Three lower bounds compared for a hindered plane rotor

(a) A plane rotor has H = −d²/dθ² + V with V = (1/5) cos θ − (1/5) cos 2θ, on 2π-periodic functions and in units of its rotational constant. E₀ is its lowest energy. Bound E₀ by a solvable potential, by a factorization and by Temple's inequality.
(b) As in (a), with V = (1/5) cos θ − (1/2) cos 2θ.

Bounds are rounded outwards (lower ones down, upper ones up), and energy variances are rounded up. Gaps, percentages and ratios of misses come from the rounded numbers as printed.

(a) The ground state has no node, so work among states even in θ. With c = cos θ ∈ [−1, 1], V = −2c²/5 + c/5 + 1/5.

Without V, level n is n². Since
  V + 2/5 = −2c²/5 + c/5 + 3/5 = (c + 1)(3/5 − 2c/5) ≥ 0
min–max gives E₀ ≥ −2/5.

For real W(θ), integrating ‖ψ′ + Wψ‖² by parts gives H = A†A + U, with A = d/dθ + W and U = V + W′ − W². As A†A ≥ 0, E₀ ≥ inf U, and a number lies under U if the difference can be written with no negative term. With W = ac sin θ, U = a²c⁴ + (−a² + 2a − 2/5)c² + c/5 + 1/5 − a, and inf U is largest near a = 0.262. For W = (c/4) sin θ,
  W′ = c²/2 − 1/4 and W² = c²/16 − c⁴/16
  U = c⁴/16 + 3c²/80 + c/5 − 1/20
  U + 1/6 = c⁴/16 + 3c²/80 + c/5 + 7/60 = (c + 4/5)²[(1/16)(c − 4/5)² + 47/400] + (3c/250 + 119/7500) ≥ 0
so E₀ ≥ −1/6 > −0.16667.

Let E₁ be the next level in this sector. Without V, level n is n². Since
  V + 2/5 = −2c²/5 + c/5 + 3/5 = (c + 1)(3/5 − 2c/5) ≥ 0
min–max gives E₁ ≥ 1 − 2/5 = 3/5. If E₁ ≥ ρ, then (H − E₀)(H − ρ) ≥ 0, so a state of mean energy η < ρ and variance σ² gives Temple's bounds η − σ²/(ρ − η) ≤ E₀ ≤ η.

For ψ = 1 − c/4 + c²/8, Hψ = −c⁴/20 + c³/8 + 3c²/40 − c/10 − 1/20. Averaging over the normalized measure, ⟨cⁿ⁺²⟩/⟨cⁿ⟩ = (n + 1)/(n + 2) and odd moments vanish, so ⟨c²⟩ = 1/2, ⟨c⁴⟩ = 3/8, ⟨c⁶⟩ = 5/16 and ⟨c⁸⟩ = 35/128. Then
  ‖ψ‖² = ⟨c⁴/64 − c³/16 + 5c²/16 − c/2 + 1⟩ = 3/512 + 5/32 + 1 = 595/512
  (ψ, Hψ) = ⟨−c⁶/160 + 9c⁵/320 − 23c⁴/320 + 3c³/32 + 3c²/32 − 7c/80 − 1/20⟩ = −1/512 − 69/2560 + 3/64 − 1/20 = −41/1280
  ‖Hψ‖² = ⟨c⁸/400 − c⁷/80 + 13c⁶/1600 + 23c⁵/800 − 23c⁴/1600 − 11c³/400 + c²/400 + c/100 + 1/400⟩ = 7/10240 + 13/5120 − 69/12800 + 1/800 + 1/400 = 81/51200
so η = (−41/1280)/(595/512) = −82/2975 and σ² = (81/51200)/(595/512) − (82/2975)² < 0.000602. Thus E₀ ≥ −82/2975 − 0.000602/(3/5 + 82/2975) > −0.02853.

So −0.02853 ≤ E₀ ≤ −0.02756, a gap of 0.26% of the zero-point energy (0.372). Numerically (uncertified) E₀ ≈ −0.027712. On the same scale the lower bounds −0.40000, −0.16667 and −0.02853 miss it by 100%, 37% and 0.22%, and the upper by 0.041%. Here Temple's inequality comes 0.138958/0.000818 ≈ 170 times closer than the factorization.

(b) With c = cos θ ∈ [−1, 1], V = −c² + c/5 + 1/2.

Without V, level n is n². Since
  V + 7/10 = −c² + c/5 + 6/5 = (c + 1)(6/5 − c) ≥ 0
min–max gives E₀ ≥ −7/10.

With W = (bc + a) sin θ, U = b²c⁴ + 2abc³ + (a² − b² + 2b − 1)c² + (−2ab + a + 1/5)c − a² − b + 1/2, and inf U is largest near a = −0.230 and b = 0.414. For W = (2c/5 − 1/5) sin θ,
  W′ = 4c²/5 − c/5 − 2/5 and W² = −4c⁴/25 + 4c³/25 + 3c²/25 − 4c/25 + 1/25
  U = 4c⁴/25 − 4c³/25 − 8c²/25 + 4c/25 + 3/50
  U + 13/100 = (c + 5/6)²[(1 − c)(4/15 − 4c/25) + 53/7650] + (49/7650)(c + 1/42)² ≥ 0
so E₀ ≥ −13/100 = −0.13.

Without V, level n is n². Since
  V + 7/10 = −c² + c/5 + 6/5 = (c + 1)(6/5 − c) ≥ 0
min–max gives E₁ ≥ 1 − 7/10 = 3/10.

For ψ = 1 − c/3 + c²/3, Hψ = −c⁴/3 + 2c³/5 + 13c²/30 − 3c/10 − 1/6. Averaging over the normalized measure, ⟨cⁿ⁺²⟩/⟨cⁿ⟩ = (n + 1)/(n + 2) and odd moments vanish, so ⟨c²⟩ = 1/2, ⟨c⁴⟩ = 3/8, ⟨c⁶⟩ = 5/16 and ⟨c⁸⟩ = 35/128. Then
  ‖ψ‖² = ⟨c⁴/9 − 2c³/9 + 7c²/9 − 2c/3 + 1⟩ = 1/24 + 7/18 + 1 = 103/72
  (ψ, Hψ) = ⟨−c⁶/9 + 11c⁵/45 − 29c⁴/90 + 7c³/45 + 43c²/90 − 11c/45 − 1/6⟩ = −5/144 − 29/240 + 43/180 − 1/6 = −1/12
  ‖Hψ‖² = ⟨c⁸/9 − 4c⁷/15 − 29c⁶/225 + 41c⁵/75 + 53c⁴/900 − 59c³/150 − 49c²/900 + c/10 + 1/36⟩ = 35/1152 − 29/720 + 53/2400 − 49/1800 + 1/36 = 367/28800
so η = (−1/12)/(103/72) = −6/103 and σ² = (367/28800)/(103/72) − (6/103)² < 0.00552. Thus E₀ ≥ −6/103 − 0.00552/(3/10 + 6/103) > −0.0737.

So −0.0737 ≤ E₀ ≤ −0.0582, a gap of 2.4% of the zero-point energy (0.641). Numerically (uncertified) E₀ ≈ −0.05912. On the same scale the lower bounds −0.7000, −0.1300 and −0.0737 miss it by 100%, 11% and 2.3%, and the upper by 0.14%. Here Temple's inequality comes 0.07088/0.01458 ≈ 4.9 times closer than the factorization.